Orientation of bromoiodoacetylene in 80 kV/cm and 2 GW/cm²

Treat bromoiodoacetylene (SMILES BrC#CI) as a rigid linear rotor with B = 0.411 GHz. A static field of 80 kV/cm acts on its dipole of 0.35 D, and a nonresonant laser of 2 GW/cm², polarized along that field, acts on its polarizability anisotropy of 11 Å³ (B3LYP/def2-TZVPPD). The coupling is 0.5034 GHz per D·kV/cm and 0.3163 GHz per Å³·GW/cm². In units of B, rounded, with constants dropped and nuclear spin ignored,

H = J² − 34.3 cos θ − 16.9 cos²θ,

where θ is the angle between axis and field. The angular momentum J has projection M = 0 on the field. Bound the lowest energy E in this sector, and its ⟨cos θ⟩. All claims are about this model, not about experiment.

Bounds, including derived ones and the tabulated min U and max U, are rounded outwards (lower ones down, upper ones up). Slacks come from the printed numbers.

Put c = cos θ and write the state's θ dependence as f(c). Then H takes f to −(1 − c²)f″ + 2cf′ + (−34.3c − 16.9c²)f. Dropping the derivatives gives E ≥ −51.20, from c = 1. The field-free state f = 1 has ⟨c⟩ = 0 and ⟨c²⟩ = 1/3, so E ≤ −5.63.

For f = exp(∫W dc) the local energy is

U = −34.3c − 16.9c² + 2cW − (1 − c²)(W′ + W²),

and Barta's inequalities put E between its least and greatest values on [−1, 1]. The least is concave in W, so finding a good polynomial W is a convex problem.

W = 5.45 gives U = −29.7025 − 23.4c + 12.8025c², with minimum −40.395 at c = 0.91.

W = 6.0479 − 0.5974c gives U ≈ −35.979694 − 14.978169c + 17.528008c² − 7.226031c³ + 0.356887c⁴, with minima −40.29891 at c = 0.83 and −40.29900 at c = 1.

W = 6.31923 − 1.15744c + 0.29285c² gives U ≈ −38.7752278 − 7.6189809c + 14.5195074c² − 12.7789465c³ + 4.9550792c⁴ − 0.6779126c⁵ + 0.0857611c⁶, with minima −40.291305 at c = 0.71 and −40.291324 at c = 0.95.

In the table, Ritz's upper bound uses a polynomial f of one degree more than W. Degree 25 gives E ≤ −40.29059878, which is 34.7 below the field-free state's energy. Slack is the distance from min U up to that bound, relative to 34.7. The moments are those of the dual optimum, an uncertified distribution on the lowest points of U.

degree of W | min U | slack | max U | Ritz | ⟨c⟩ | ⟨c²⟩ | time
0 | −40.40 | 0.32% | 7 | −26 | 0.912 | 0.833 | 30 ms
1 | −40.2990 | 0.024% | 5 | −35.3 | 0.910 | 0.836 | 60 ms
2 | −40.29133 | 0.0021% | 2 | −38.7 | 0.910 | 0.836 | 90 ms
3 | −40.290694 | 0.00027% | 0 | −39.87 | 0.910 | 0.836 | 100 ms
5 | −40.2906013 | 7.3×10⁻⁶% | −3 | −40.278 | 0.910 | 0.836 | 200 ms

The state of degree 25 has ⟨c⟩ = 0.910 and ⟨c²⟩ = 0.836. Altogether −40.2906013 ≤ E ≤ −40.29059878, or about −16.56 GHz for bromoiodoacetylene. Barta's lower bound is closer than Ritz's upper one in every row. The constant W = 34.3/2 would make U flat, and the bound exact, if the cos²θ coupling were W² ≈ 294 in place of 16.9.

E is concave in the coupling x = 34.3 of cos θ, with slope −⟨cos θ⟩. Lower bounds on either side (each from its own W), with the Ritz bound at x (rounded up), therefore enclose the slope. W of degree 0 gives E ≥ −31.32 at x = 24.3 and E ≥ −49.56 at 44.3, so (−31.32 + 40.29)/10 ≤ ⟨cos θ⟩ ≤ (−40.29 + 49.56)/10, or 0.897 ≤ ⟨cos θ⟩ ≤ 0.927. W of degree 1 gives E ≥ −37.572 at x = 31.3 and E ≥ −43.034 at 37.3, so (−37.572 + 40.29)/3 ≤ ⟨cos θ⟩ ≤ (−40.29 + 43.034)/3, or 0.9060 ≤ ⟨cos θ⟩ ≤ 0.9147. W of degree 5 gives E ≥ −40.19958 at x = 34.2 and E ≥ −40.381631 at 34.4, so (−40.19958 + 40.290598)/0.1 ≤ ⟨cos θ⟩ ≤ (−40.290598 + 40.381631)/0.1, or 0.91018 ≤ ⟨cos θ⟩ ≤ 0.91033. The mean dipole of bromoiodoacetylene along the field is between 0.318563 and 0.318616 D.

Gaps and ratios use the printed bounds unless stated. Intermediate decimals and uncertified values are each rounded from full precision. The final lower bound is the table's at degree 5.